Cutting a C₁₄H₁₂ hydrocarbon with two hexagons into fragments: lower bounds in the Hubbard model

The molecule is C₁₄H₁₂, with the SMILES C=CC1=CC2=C(C=C1)C(=C)C(=C)C=C2. Its 14 carbons, numbered in that order, have one π orbital each, and the 15 bonds are 1–2–…–8, 9–10, 11–12, 13–14, 3–8, 5–14, 6–9, 9–11 and 11–13. The Hamiltonian is H = −t Σ hᵢⱼ + U Σ nᵢ↑nᵢ↓, where hᵢⱼ = Σσ (c†ᵢσ cⱼσ + h.c.) hops along a bond. Here t = 1 and U = 8, so energies are in units of t.

We bound E₀, the lowest energy of this finite lattice model with 14 π electrons, using interacting pieces of at most six atoms.

Bounds are rounded outwards (lower ones down, upper ones up, after a tiny safety margin that can shift even round values). Gaps and percentages come from the printed numbers.

From above, the best determinant found, which breaks spin symmetry with |n↑ − n↓| up to 0.97, gives −3.670 and a matrix-product state of bond dimension 200 gives E₀ ≤ −4.809, with a hopping energy of −9.15. For a lower bound, put xᵢ = nᵢ − 1 and qᵢ = xᵢ²/2. Since Σxᵢ = 0, the on-site terms equal 8Σqᵢ. If H is cut into pieces, E₀ is at least the sum of their lowest eigenvalues, each taken over all electron numbers N and spins S (Anderson's bound).

Start with the bonds. Each term is shared equally among those of the 15 pieces that contain it. Like pieces share a row.

piece | how many | N, S | energy ≥
−h₁₂ + 8q₁ + 4q₂ | 1 | 2, 0 | −0.6056
−h₂₃ + 4q₂ + (8/3)q₃ | 7 | 2, 0 | −0.9368
−h₅₆ + (8/3)(q₅ + q₆) | 3 | 2, 0 | −1.0704
−h₇₈ + 4(q₇ + q₈) | 2 | 2, 0 | −0.8285
−h₉,₁₀ + (8/3)q₉ + 8q₁₀ | 2 | 2, 0 | −0.6667

So E₀ ≥ −0.6056 − 7×0.9368 − 3×1.0704 − 2×0.8285 − 2×0.6667 = −13.3648. The pieces' ground states disagree: ⟨q₉⟩ is 0.050 in {9, 10} but 0.111 in {9, 11} (the trial state has 0.048). Moving a little of a term to the piece where it contributes the higher energy raises the sum.

The next table tunes the shares, then adds a free-electron piece that spans the whole graph (its minimum is −Σ|one-electron levels|), and then lets overlapping pieces trade terms Sᵢ·Sⱼ, xᵢxⱼ and longer hops that cancel in the sum. A piece that lies inside a larger one is dropped. A linking piece is a bond that those rings miss, with its neighbours if that makes at most six.

pieces | how many | atoms in each | equal | tuned | free piece | trades | gap/hopping energy | seconds
bonds | 15 | 2 | −13.365 | −13.037 | −11.988 | −11.988 | 78% | 3.5
stars (an atom and its neighbours) | 11 | 3–4 | −7.372 | −5.775 | −5.775 | −5.728 | 10% | 5.5
connected triples | 21 | 3 | −8.439 | −7.034 | −7.034 | −6.956 | 23% | 9.6
hexagons with linking pieces | 5 | 4–6 | −6.578 | −5.684 | −5.684 | −5.588 | 8.5% | 15
connected sets of four | 33 | 4 | −8.049 | −5.653 | −5.653 | −5.457 | 7.1% | 53
bonds with all their neighbours | 12 | 4–6 | −7.016 | −5.336 | −5.336 | −5.211 | 4.4% | 49

For the bonds with all their neighbours, the three steps remove 76%, 0% and 6% of the equal shares' gap. The connected sets of four end above the hexagons with linking pieces, although the latter have up to six atoms.

Here is a whole certificate on the bonds with all their neighbours, with the shares from the column “tuned” rounded. A piece's slack is its mean in the trial state less its bound.

piece | copies | N, S | energy ≥ | slack
−h₁₂ − 0.7h₂₃ − 0.2h₃₄ − 0.15h₃₈ + 8q₁ + 7.8q₂ + 2.5q₃ + 0.4q₄ − 0.05q₈ | 1 | 4, 0 or 6, 0 | −0.774 | 0.043
−0.15h₂₃ − 0.4h₃₄ − 0.2(h₃₈ + h₄₅) + 0.2q₂ + 2.7q₃ + 3.05q₄ − 0.1q₅ + 0.35q₈ | 1 | 5, 1/2 | −0.353 | 0.053
−0.15h₂₃ − 0.2h₃₄ − 0.45h₃₈ − 0.3h₇₈ + 2.85q₃ + 0.4q₄ + 0.25q₇ + 4.2q₈ | 1 | 5, 1/2 | −0.393 | 0.053
−0.2(h₃₄ + h₅₆ + h₅,₁₄) − 0.4h₄₅ + 3.3q₄ + 2.85q₅ + 0.2q₆ + 0.3q₁₄ | 1 | 5, 1/2 | −0.358 | 0.058
−0.2(h₃₈ + h₆₇) − 0.4h₇₈ − 0.05q₃ + 0.25q₆ + 3.2q₇ + 3.1q₈ | 1 | 4, 0 | −0.298 | 0.039
0.05(q₅ + q₆) | 1 | 2, 0 or 2, 1 | −0.001 | 0.006
−0.4h₄₅ − 0.35h₅₆ − 0.8h₅,₁₄ − 0.5h₁₃,₁₄ + 0.85q₄ + 5q₅ − 0.05q₆ + 0.7q₁₃ + 7.25q₁₄ | 1 | 5, 1/2 | −0.756 | 0.109
−0.2(h₅₆ + h₆₉) − 0.55h₆₇ − 0.3h₇₈ + 0.1q₅ + 3.3q₆ + 4.3q₇ + 0.4q₈ + 0.15q₉ | 1 | 5, 1/2 | −0.464 | 0.072
−0.25(h₅₆ + h₆₇) − 0.65h₆₉ − 0.75h₉,₁₀ − 0.35h₉,₁₁ + 0.1q₅ + 4.3q₆ + 0.25q₇ + 5.85q₉ + 6q₁₀ − 0.05q₁₁ | 1 | 6, 0 | −0.748 | 0.066
0.05(q₁₃ + q₁₄) | 1 | 2, 0 or 2, 1 | −0.001 | 0.005
−0.15(h₆₉ + h₁₁,₁₂) − 0.25h₉,₁₀ − 0.2h₉,₁₁ − 0.1h₁₁,₁₃ − 0.05q₆ + 2.05q₉ + 2q₁₀ + 1.4q₁₁ + 1.25q₁₂ + 0.05q₁₃ | 1 | 5, 1/2 or 7, 1/2 | −0.287 | 0.019
−0.45h₉,₁₁ − 0.85h₁₁,₁₂ − 0.9h₁₁,₁₃ − 0.5h₁₃,₁₄ − 0.05q₉ + 6.65q₁₁ + 6.75q₁₂ + 7.2q₁₃ + 0.4q₁₄ | 1 | 5, 1/2 | −0.949 | 0.050

So E₀ ≥ −0.774 − 0.353 − 0.393 − 0.358 − 0.298 − 0.001 − 0.756 − 0.464 − 0.748 − 0.001 − 0.287 − 0.949 = −5.382. The slacks add up to 0.573, which is this certificate's gap, and 19% of that lies in the piece on {4, 5, 6, 13, 14}. The best entry in the table of all the cuts gives −5.211 ≤ E₀ ≤ −4.809.